Magnetization curves of an Ising model on the triangular bilayer, with J₁, J₁′, J₂ and J₄

The infinite triangular bilayer consists of the integer points (x, y, z) with z = 0 or 1, with metric R² = x² + xy + y² + z². Each site has a spin σ = ±1, and H = Σ J σᵢσⱼ, counting each pair once, with couplings labelled by symmetry class.

class | R² | example | pairs per site
1 | 1 | (0,0,0) to (1,0,0), Δz = 0 | 3
1′ | 1 | (0,0,0) to (0,0,1), Δz = ±1 | 1/2
2 | 2 | (0,0,0) to (1,0,1) | 3
4 | 4 | (0,0,0) to (2,0,0), Δz = 0 | 3

Bound the least energy per site E₀ at each magnetization M from 0 to 1, for (J₁, J₁′, J₂, J₄) = (3, −1, 3, 3), (10, 10, 5, 3), (8, 7, 1, 2), (3, 2, 1, −2) and (6, 1, 1, −1).

With spatial averages M = ⟨σ⟩ and C = ⟨σᵢσⱼ⟩, the energy per site is E = 3J₁C₁ + (1/2)J₁′C₁′ + 3J₂C₂ + 3J₄C₄. An inequality that holds in every state of a small cluster can be averaged over all the cluster's symmetry images. That makes it a linear constraint on these moments in any configuration, periodic or not. Below, a, b, c, … are the values on a cluster's sites, in order, and brackets give the classes of their pairs. Coexisting domains of two structures attain the chord between their points (M, E). Kanamori's method proves a chord to be E₀ by writing E minus the chord as a sum of nonnegative terms.

For (3, −1, 3, 3), E = 9C₁ − (1/2)C₁′ + 9C₂ + 9C₄. A search of periodic cells suggests these structures, with moments (M, C₁, C₁′, C₂, C₄):
I: σ = +1 only where x − y ≡ 0 mod 3 (6-site cell); (−1/3, −1/3, 1, −1/3, −1/3); E = −19/2
II: σ = −1 only where x − y ≡ 0 mod 3 (6-site cell); (1/3, −1/3, 1, −1/3, −1/3); E = −19/2
III: σ = +1 everywhere; (1, 1, 1, 1, 1); E = 53/2

On the equilateral triangle a (0,0,0), b (2,0,0), c (0,2,0) [all pairs in class 4], ⟨(a+b+c)²⟩ = 3 + 6C₄ ≥ 1, as the sum is odd, so L₁ = 1 + 3C₄ ≥ 0.
On the triangle a (0,0,0), b (0,1,0), c (1,0,1) [ab in class 1; ac, bc in 2], (a+b+c)² ≥ 1 gives L₂ = 1 + C₁ + 2C₂ ≥ 0.
On (0,0,0), (1,0,0), (0,1,0) [all pairs in class 1], (a+b+c)² ≥ 1 gives L₃ = 1 + 3C₁ ≥ 0.
Chord I–II is exact, as E + 19/2 = 3L₁ + (9/2)L₂ + (3/2)L₃ + (1/2)(1 − C₁′) ≥ 0.
On (0,0,0), (2,0,0) [in class 4], L₄ = ⟨(1−a)(1−b)⟩ = 1 − 2M + C₄ ≥ 0.
On (0,0,0), (1,0,1) [in class 2], L₅ = ⟨(1−a)(1−b)⟩ = 1 − 2M + C₂ ≥ 0.
On (0,0,0), (1,0,0) [in class 1], L₆ = ⟨(1−a)(1−b)⟩ = 1 − 2M + C₁ ≥ 0.
Chord II–III is exact, as E − (54M − 55/2) = 9L₄ + 9L₅ + 9L₆ + (1/2)(1 − C₁′) ≥ 0.

So in a field, with energy E − hM, M = 1/3 for 0 < h < 54 and M = 1 for h > 54. A linear program at fixed M also bounds E₀, starting from the range that the one-site moment leaves each term alone (Fréchet's inequalities). At the M of II these already give E₀ ≥ −19/2, which it attains. The L add nothing there.

For (10, 10, 5, 3), E = 30C₁ + 5C₁′ + 15C₂ + 9C₄. The candidates are:
IV: σ = −1 only at (0,0,0), (0,1,0), (0,0,1), with periods (1,1,0), (−1,2,0) (6-site cell); (0, −1/3, 1/3, −1/3, −1/3); E = −49/3
II: M = 1/3, E = −13
V: σ = −1 only at (0,0,1), with periods (1,1,0), (−1,2,0) (6-site cell); (2/3, 1/3, 1/3, 1/3, 1/3); E = 59/3
III: M = 1, E = 59

On a (0,0,0), b (1,0,0), c (0,1,0), d (0,0,1), e (1,0,1), f (0,1,1) [ab, ac, bc, de, df, ef in 1; ad, be, cf in 1′; ae, af, bd, bf, cd, ce in 2], ⟨(a+b+c+d+e+f−1)²⟩ = 7 − 12M + 12C₁ + 6C₁′ + 12C₂ ≥ 1, so L₇ = 1 − 2M + 2C₁ + C₁′ + 2C₂ ≥ 0.
Chord IV–II is exact, as E − (10M − 49/3) = 3L₁ + (5/2)L₂ + (35/6)L₃ + 5L₇ ≥ 0.
On the sites of L₇, ⟨(a+b+c+d+e+f−3)²⟩ = 15 − 36M + 12C₁ + 6C₁′ + 12C₂ ≥ 1, so L₈ = 7 − 18M + 6C₁ + 3C₁′ + 6C₂ ≥ 0.
Chord II–V is exact, as E − (98M − 137/3) = 9L₄ + 5L₅ + 20L₆ + (5/3)L₈ ≥ 0.
On (0,0,0), (0,0,1) [in class 1′], L₉ = ⟨(1−a)(1−b)⟩ = 1 − 2M + C₁′ ≥ 0.
Chord V–III is exact, as E − (118M − 59) = 9L₄ + 15L₅ + 30L₆ + 5L₉ ≥ 0.
So M = 0 for 0 < h < 10, M = 1/3 for 10 < h < 98, M = 2/3 for 98 < h < 118 and M = 1 for h > 118.

For (8, 7, 1, 2), E = 24C₁ + (7/2)C₁′ + 3C₂ + 6C₄. The candidates are:
VI: σ = −1 only at (0,0,0), (0,1,0), (1,0,1), with periods (1,1,0), (−1,2,0) (6-site cell); (0, −1/3, −1, 1/3, −1/3); E = −25/2
VII: σ = −1 only where x − y − z ≡ 0 mod 3 (6-site cell); (1/3, −1/3, −1/3, 1/3, −1/3); E = −61/6
V: M = 2/3, E = 73/6
III: M = 1, E = 73/2

Chord VI–VII is exact, as E − (7M − 25/2) = 2L₁ + 7L₃ + (3/2)L₇ + 2L₉ ≥ 0.
Chord VII–V is exact, as E − (67M − 65/2) = 6L₄ + 21L₆ + (1/2)L₈ + 2L₉ ≥ 0.
Chord V–III is exact, as E − (73M − 73/2) = 6L₄ + 3L₅ + 24L₆ + (7/2)L₉ ≥ 0.
So M = 0 for 0 < h < 7, M = 1/3 for 7 < h < 67, M = 2/3 for 67 < h < 73 and M = 1 for h > 73.

For (3, 2, 1, −2), E = 9C₁ + C₁′ + 3C₂ − 6C₄. The candidates are:
VIII: σ = −1 only where y ≡ 0 mod 2 (4-site cell); (0, −1/3, 1, −1/3, 1); E = −9
IX: σ = −1 only at (0,0,0), (1,1,0), (0,0,1), with periods (2,0,0), (0,2,0) (8-site cell); (1/4, −1/6, 1/2, −1/6, 1); E = −15/2
X: σ = −1 only at (0,0,0), (0,0,1), with periods (2,0,0), (0,2,0) (8-site cell); (1/2, 0, 1, 0, 1); E = −5
XI: σ = −1 only at (0,0,0), with periods (2,0,0), (0,2,0) (8-site cell); (3/4, 1/2, 1/2, 1/2, 1); E = 1/2
III: M = 1, E = 7

On a (0,0,0), b (1,0,0), c (2,0,0), d (0,1,0), e (1,1,0), add these lines, whose means follow the arrows:
  −(a + c) − 2(b + d + e) → −8M
  2(ad + bd + be + ce + de) + ab + bc → 12C₁
  −2ac → −2C₄
Over 2⁵ states the least sum is −6, so L₁₀ = 3 − 4M + 6C₁ − C₄ ≥ 0.
On a (0,0,0), b (1,0,0), c (2,0,0), d (0,1,0), e (1,1,0), f (0,0,1), g (1,0,1), k (0,1,1), l (1,1,1), add:
  −(a + b + d + e + f + g + k + l) → −8M
  2ce + ab + ad + bd + be + de + fg + fk + gk + gl + kl → 12C₁
  af + bg + dk + el → 4C₁′
  2cl + ag + ak + bf + bk + bl + df + dg + dl + eg + ek → 12C₂
  −4ac → −4C₄
  fl − ae → 0, in a further class 3, with R² = 3
  ef − al → 0, in a further class 4′, with R² = 4
Over 2⁹ states the least sum is −8, so L₁₁ = 2 − 2M + 3C₁ + C₁′ + 3C₂ − C₄ ≥ 0.
Chord VIII–IX is exact, as E − (6M − 9) = L₁₀ + L₁₁ + 4(1 − C₄) ≥ 0.
On the sites of L₁₁, add:
  −3(a + b + d + e + f + g + k + l) → −24M
  2ce + ab + ad + bd + be + de + fg + fk + gk + gl + kl → 12C₁
  af + bg + dk + el → 4C₁′
  2cl + ag + ak + bf + bk + bl + df + dg + dl + eg + ek → 12C₂
  −4ac → −4C₄
  fl − ae → 0, in class 3
  ef − al → 0, in class 4′
Over 2⁹ states the least sum is −12, so L₁₂ = 3 − 6M + 3C₁ + C₁′ + 3C₂ − C₄ ≥ 0.
Chord IX–X is exact, as E − (10M − 10) = L₁₀ + L₁₂ + 4(1 − C₄) ≥ 0.
On the sites of L₁₁, add:
  −c − 4a − 5(b + d + e + f + g + k + l) → −40M
  2ce + ab + ad + bd + be + de + fg + fk + gk + gl + kl → 12C₁
  af + bg + dk + el → 4C₁′
  2cl + ag + ak + bf + bk + bl + df + dg + dl + eg + ek → 12C₂
  −3ac → −3C₄
  fl − ae → 0, in class 3
  ef − al → 0, in class 4′
Over 2⁹ states the least sum is −19, so L₁₃ = 19 − 40M + 12C₁ + 4C₁′ + 12C₂ − 3C₄ ≥ 0.
Chord X–XI is exact, as E − (22M − 16) = 6L₆ + (1/4)L₁₃ + (21/4)(1 − C₄) ≥ 0.
Chord XI–III is exact, as E − (26M − 19) = 3L₅ + 9L₆ + L₉ + 6(1 − C₄) ≥ 0.
So M = 0 for 0 < h < 6, M = 1/4 for 6 < h < 10, M = 1/2 for 10 < h < 22, M = 3/4 for 22 < h < 26 and M = 1 for h > 26. At M = 0 the linear program's bound, with Fréchet's inequalities always kept, drops from −9 to −29/3 without L₁₁. No other single L matters there.

For (6, 1, 1, −1), E = 18C₁ + (1/2)C₁′ + 3C₂ − 3C₄. The candidates are:
VIII: M = 0, E = −19/2
II: M = 1/3, E = −11/2
X: M = 1/2, E = −5/2
XI: M = 3/4, E = 31/4
III: M = 1, E = 37/2

On a (0,0,0), b (1,0,0), c (2,0,0), d (0,1,0), e (1,1,0), f (0,2,0), g (1,0,1), k (0,1,1), l (1,1,1), add:
  −2(a + c + f) − 3(b + d + e + g + k + l) → −24M
  3(ab + ad + bc + bd + be + ce + de + df + ef + gk + gl + kl) → 36C₁
  3(bg + dk + el) → 9C₁′
  3(ag + ak + bk + bl + cg + cl + dg + dl + eg + ek + fk + fl) → 36C₂
  −2(ac + af + cf) → −6C₄
Over 2⁹ states the least sum is −21, so L₁₄ = 7 − 8M + 12C₁ + 3C₁′ + 12C₂ − 2C₄ ≥ 0.
Chord VIII–II is exact, as E − (12M − 19/2) = (5/2)L₁₀ + (1/4)L₁₄ + (1/4)(1 − C₁′) ≥ 0.
On a (0,0,0), b (1,0,0), c (2,0,0), d (0,1,0), e (0,2,0), f (1,0,1), g (1,1,1) [ab, ad, bc, bd, de, fg in 1; bf in 1′; af, bg, cf, cg, df, dg, eg in 2; be, cd in 3; ac, ae, ce in 4; ag, ef in 4′], ⟨(a+b+c+d−e+f+g−2)²⟩ = 11 − 20M + 8C₁ + 2C₁′ + 10C₂ − 2C₄ ≥ 1, so L₁₅ = 5 − 10M + 4C₁ + C₁′ + 5C₂ − C₄ ≥ 0.
Chord II–X is exact, as E − (18M − 23/2) = (1/2)L₅ + L₆ + (5/2)L₁₀ + (1/2)L₁₅ ≥ 0.
Chord X–XI is exact, as E − (41M − 23) = (3/2)L₅ + (33/2)L₆ + (1/8)L₁₃ + (21/8)(1 − C₄) ≥ 0.
Chord XI–III is exact, as E − (43M − 49/2) = 3L₅ + 18L₆ + (1/2)L₉ + 3(1 − C₄) ≥ 0.
So M = 0 for 0 < h < 12, M = 1/3 for 12 < h < 18, M = 1/2 for 18 < h < 41, M = 3/4 for 41 < h < 43 and M = 1 for h > 43.

The searches whose results were kept took 1 s.